Ground-state positivity for an Ising–XXZ model on a square

Each site has a spin ½ with Pauli matrices X, Y, Z, and a string is a product of these. Without a trial state, bound ⟨O⟩ from below in every ground state, for
  (a) H = 3Z₁Z₂ + 3Z₁Z₄ + 3Z₂Z₃ + 3Z₃Z₄ + 2X₁X₄ + 2Y₁Y₄ + 2X₂X₃ + 2Y₂Y₃
    O = −Y₁Y₄
  (b) H = 2Z₁Z₂ + 2Z₁Z₄ + 2Z₂Z₃ + 2Z₃Z₄ + X₂X₃ + Y₂Y₃ + X₁X₄ + Y₁Y₄
    O = −Y₁Y₄
  (c) H = Z₁Z₂ + Z₁Z₄ + Z₂Z₃ + Z₃Z₄ + X₃X₄ + Y₃Y₄ + X₁X₂ + Y₁Y₂
    O = −Y₁Y₂

Lower bounds are rounded down. Percentages come from the rounded numbers as printed.

(a) No operator A can lower a ground state's energy E₀, so ⟨A†[H, A]⟩ = ⟨A†(H − E₀)A⟩ ≥ 0. Write Re for the Hermitian part. Squares have nonnegative means in any state. Take
  A₁ = 4X₁ + 4iZ₁Y₄ − 3iY₁Z₄ − 3X₄
    [H, A₁] = 24iY₁Z₂ − 18X₁Z₂Z₄ + 36iY₁Z₄ + 36X₄ − 34X₁ − 34iZ₁Y₄ + 24Z₁Z₃X₄ − 18iZ₃Y₄
    Re(A₁†[H, A₁]) = −488 − 492Z₁Z₄ + 492X₁X₄ − 488Y₁Y₄ − 150Z₁Z₂ − 150Z₃Z₄ − 144Z₂Z₄ − 144Z₁Z₃
  A₂ = X₁Y₄ − 3iZ₄ − Y₁X₄
    [H, A₂] = 6iY₁Z₂Y₄ + 6iX₁Z₂X₄ + 12Y₁X₄ − 8iZ₁ − 12X₁Y₄ − 6iX₁Z₃X₄ − 6iY₁Z₃Y₄ + 8iZ₄
    Re(A₂†[H, A₂]) = −48 − 12Z₁Z₂ + 12Z₂Z₄ + 48Z₁Z₄ − 52Y₁Y₄ − 12Z₃Z₄ + 12Z₁Z₃ − 52X₁X₄
  A₃ = 5X₁ + 3iZ₁Y₄ − 2iY₁Z₂ + 2X₁Z₃Z₄ + X₄
    A₃†A₃ = 43 + 30Y₁Y₄ + 20Z₁Z₂ + 20Z₃Z₄ + 10X₁X₄ − 6Z₁Z₄ + 8Z₁Z₂Z₃Z₄
Let W = Re(A₁†[H, A₁]) + 12Re(A₂†[H, A₂]) + 13A₃†A₃, and compare it with O term by term:
operator | coefficient in W | in 722·O
Y₁Y₄ | −488 + 12·(−52) + 13·30 = −722 | −722
Z₁Z₄ | −492 + 12·48 + 13·(−6) = 6 | 0
X₁X₄ | 492 + 12·(−52) + 13·10 = −2 | 0
Z₁Z₂ | −150 + 12·(−12) + 13·20 = −34 | 0
Z₃Z₄ | −150 + 12·(−12) + 13·20 = −34 | 0
Z₂Z₄ | −144 + 12·12 = 0 | 0
Z₁Z₃ | −144 + 12·12 = 0 | 0
Z₁Z₂Z₃Z₄ | 13·8 = 104 | 0
1 | −488 + 12·(−48) + 13·43 = −505 | 0
So 722·O = W + 505 − 6Z₁Z₄ + 2X₁X₄ + 34Z₁Z₂ + 34Z₃Z₄ − 104Z₁Z₂Z₃Z₄. As ⟨W⟩ ≥ 0 and no string's mean exceeds 1 in size, ⟨O⟩ ≥ (505 − 6 − 2 − 34 − 34 − 104)/722 = 325/722 ≥ 0.4501.

Numerically (uncertified) the mean is 0.800, of which the bound proves 56%.

(b) Take
  A₁ = X₁ + iZ₁Y₄ − iY₁Z₄ − X₄
    [H, A₁] = 4iY₁Z₂ − 4X₁Z₂Z₄ + 6iY₁Z₄ + 6X₄ − 6X₁ − 6iZ₁Y₄ + 4Z₁Z₃X₄ − 4iZ₃Y₄
    Re(A₁†[H, A₁]) = −24 − 24Z₁Z₄ + 24X₁X₄ − 24Y₁Y₄ − 8Z₁Z₂ − 8Z₃Z₄ − 8Z₂Z₄ − 8Z₁Z₃
  A₂ = 4Z₄ − iY₁X₄ + iX₁Y₄
    [H, A₂] = −4X₁Z₂X₄ − 4Y₁Z₂Y₄ + 4Z₁ − 8iX₁Y₄ + 8iY₁X₄ + 4Y₁Z₃Y₄ + 4X₁Z₃X₄ − 4Z₄
    Re(A₂†[H, A₂]) = −32 − 8Z₁Z₂ + 32Z₁Z₄ − 40X₁X₄ − 40Y₁Y₄ − 8Z₃Z₄ + 8Z₂Z₄ + 8Z₁Z₃
  A₃ = 7X₁ + 2iZ₁Y₄ − 4iY₁Z₂ − 2iY₁Z₄ + 4X₁Z₃Z₄
    A₃†A₃ = 89 + 28Y₁Y₄ + 56Z₁Z₂ + 28Z₁Z₄ + 56Z₃Z₄ − 8X₁X₄ + 16Z₂Z₄ + 32Z₁Z₂Z₃Z₄ + 16Z₁Z₃
Let W = 9Re(A₁†[H, A₁]) + 5Re(A₂†[H, A₂]) + 2A₃†A₃:
operator | in W | in 360·O
Y₁Y₄ | 9·(−24) + 5·(−40) + 2·28 = −360 | −360
Z₁Z₄ | 9·(−24) + 5·32 + 2·28 = 0 | 0
X₁X₄ | 9·24 + 5·(−40) + 2·(−8) = 0 | 0
Z₁Z₂ | 9·(−8) + 5·(−8) + 2·56 = 0 | 0
Z₃Z₄ | 9·(−8) + 5·(−8) + 2·56 = 0 | 0
Z₂Z₄ | 9·(−8) + 5·8 + 2·16 = 0 | 0
Z₁Z₃ | 9·(−8) + 5·8 + 2·16 = 0 | 0
Z₁Z₂Z₃Z₄ | 2·32 = 64 | 0
1 | 9·(−24) + 5·(−32) + 2·89 = −198 | 0
So 360·O = W + 198 − 64Z₁Z₂Z₃Z₄. Thus ⟨O⟩ ≥ (198 − 64)/360 = 67/180 ≥ 0.3722.

Numerically the mean is 0.707, of which the bound proves 53%.

(c) A commutator with H has mean 0 in any eigenstate. Take
  A₁ = 5X₂ + 5iY₁Z₂ − 7iZ₁Y₂ + iY₂Z₃ − 6X₁
    [H, A₁] = 22iZ₁Y₂ + 24X₁ − 22X₂ − 12Z₁X₂Z₃ − 22iY₁Z₂ + 10X₁Z₂Z₄ − 12iY₁Z₄ + 10iY₂Z₃ − 2X₁Z₂Z₃ + 2Y₂Y₃X₄ − 2Y₂X₃Y₄
    Re(A₁†[H, A₁]) = −508 − 504Z₁Z₂ + 514X₁X₂ − 98Z₁Z₃ − 520Y₁Y₂ − 100Z₂Z₃ − 12Y₁Y₂Z₃Z₄ + 10X₁X₂Z₃Z₄ − 2X₃X₄ − 2Y₃Y₄ − 10Y₁X₂Y₃X₄ + 10Y₁X₂X₃Y₄ − 12X₁Y₂Y₃X₄ + 12X₁Y₂X₃Y₄ − 122Z₁Z₄ − 120Z₂Z₄
  A₂ = 7Z₂ − 3iY₁X₂ + 3iX₁Y₂
    [H, A₂] = 12Z₁ − 14iX₁Y₂ + 14iY₁X₂ − 6X₁X₂Z₄ − 6Y₁Y₂Z₄ + 6Y₁Y₂Z₃ + 6X₁X₂Z₃ − 12Z₂
    Re(A₂†[H, A₂]) = −168 + 168Z₁Z₂ − 170X₁X₂ − 170Y₁Y₂ − 36Z₁Z₄ − 36Z₂Z₃ + 36Z₂Z₄ + 36Z₁Z₃
  A₃ = 10 + 5Y₁Y₂ + 4Z₁Z₄ + 3Z₂Z₃
    A₃² = 150 + 100Y₁Y₂ + 80Z₁Z₄ + 60Z₂Z₃ + 24Z₁Z₂Z₃Z₄
  i[H, X₁Y₂Z₄]/2 = −Y₁Y₂ + X₁X₂Z₃Z₄ + X₁Y₂X₃Y₄ − X₁Y₂Y₃X₄ − Z₂Z₄ + Z₁Z₄, whose mean is 0
  i[H, Y₁X₂Z₃]/2 = X₁X₂Z₃Z₄ − Y₁Y₂ + Y₁X₂Y₃X₄ − Y₁X₂X₃Y₄ − Z₁Z₃ + Z₂Z₃, whose mean is 0
Let W = Re(A₁†[H, A₁]) + 3Re(A₂†[H, A₂]) + 3A₃² − 12(i[H, X₁Y₂Z₄]/2) + 10(i[H, Y₁X₂Z₃]/2):
operator | in W | in 728·O
Y₁Y₂ | −520 + 3·(−170) + 3·100 − 12·(−1) + 10·(−1) = −728 | −728
Z₁Z₂ | −504 + 3·168 = 0 | 0
X₁X₂ | 514 + 3·(−170) = 4 | 0
Z₁Z₃ | −98 + 3·36 + 10·(−1) = 0 | 0
Z₂Z₃ | −100 + 3·(−36) + 3·60 + 10 = −18 | 0
Y₁Y₂Z₃Z₄ | −12 | 0
X₁X₂Z₃Z₄ | 10 − 12 + 10 = 8 | 0
X₃X₄ | −2 | 0
Y₃Y₄ | −2 | 0
Y₁X₂Y₃X₄ | −10 + 10 = 0 | 0
Y₁X₂X₃Y₄ | 10 + 10·(−1) = 0 | 0
X₁Y₂Y₃X₄ | −12 − 12·(−1) = 0 | 0
X₁Y₂X₃Y₄ | 12 − 12 = 0 | 0
Z₁Z₄ | −122 + 3·(−36) + 3·80 − 12 = −2 | 0
Z₂Z₄ | −120 + 3·36 − 12·(−1) = 0 | 0
Z₁Z₂Z₃Z₄ | 3·24 = 72 | 0
1 | −508 + 3·(−168) + 3·150 = −562 | 0
So 728·O = W + 562 − 4X₁X₂ + 18Z₂Z₃ + 12Y₁Y₂Z₃Z₄ − 8X₁X₂Z₃Z₄ + 2X₃X₄ + 2Y₃Y₄ + 2Z₁Z₄ − 72Z₁Z₂Z₃Z₄. Thus ⟨O⟩ ≥ (562 − 4 − 18 − 12 − 8 − 2 − 2 − 2 − 72)/728 = 17/28 ≥ 0.6071.

Numerically the mean is 0.894, of which the bound proves 68%.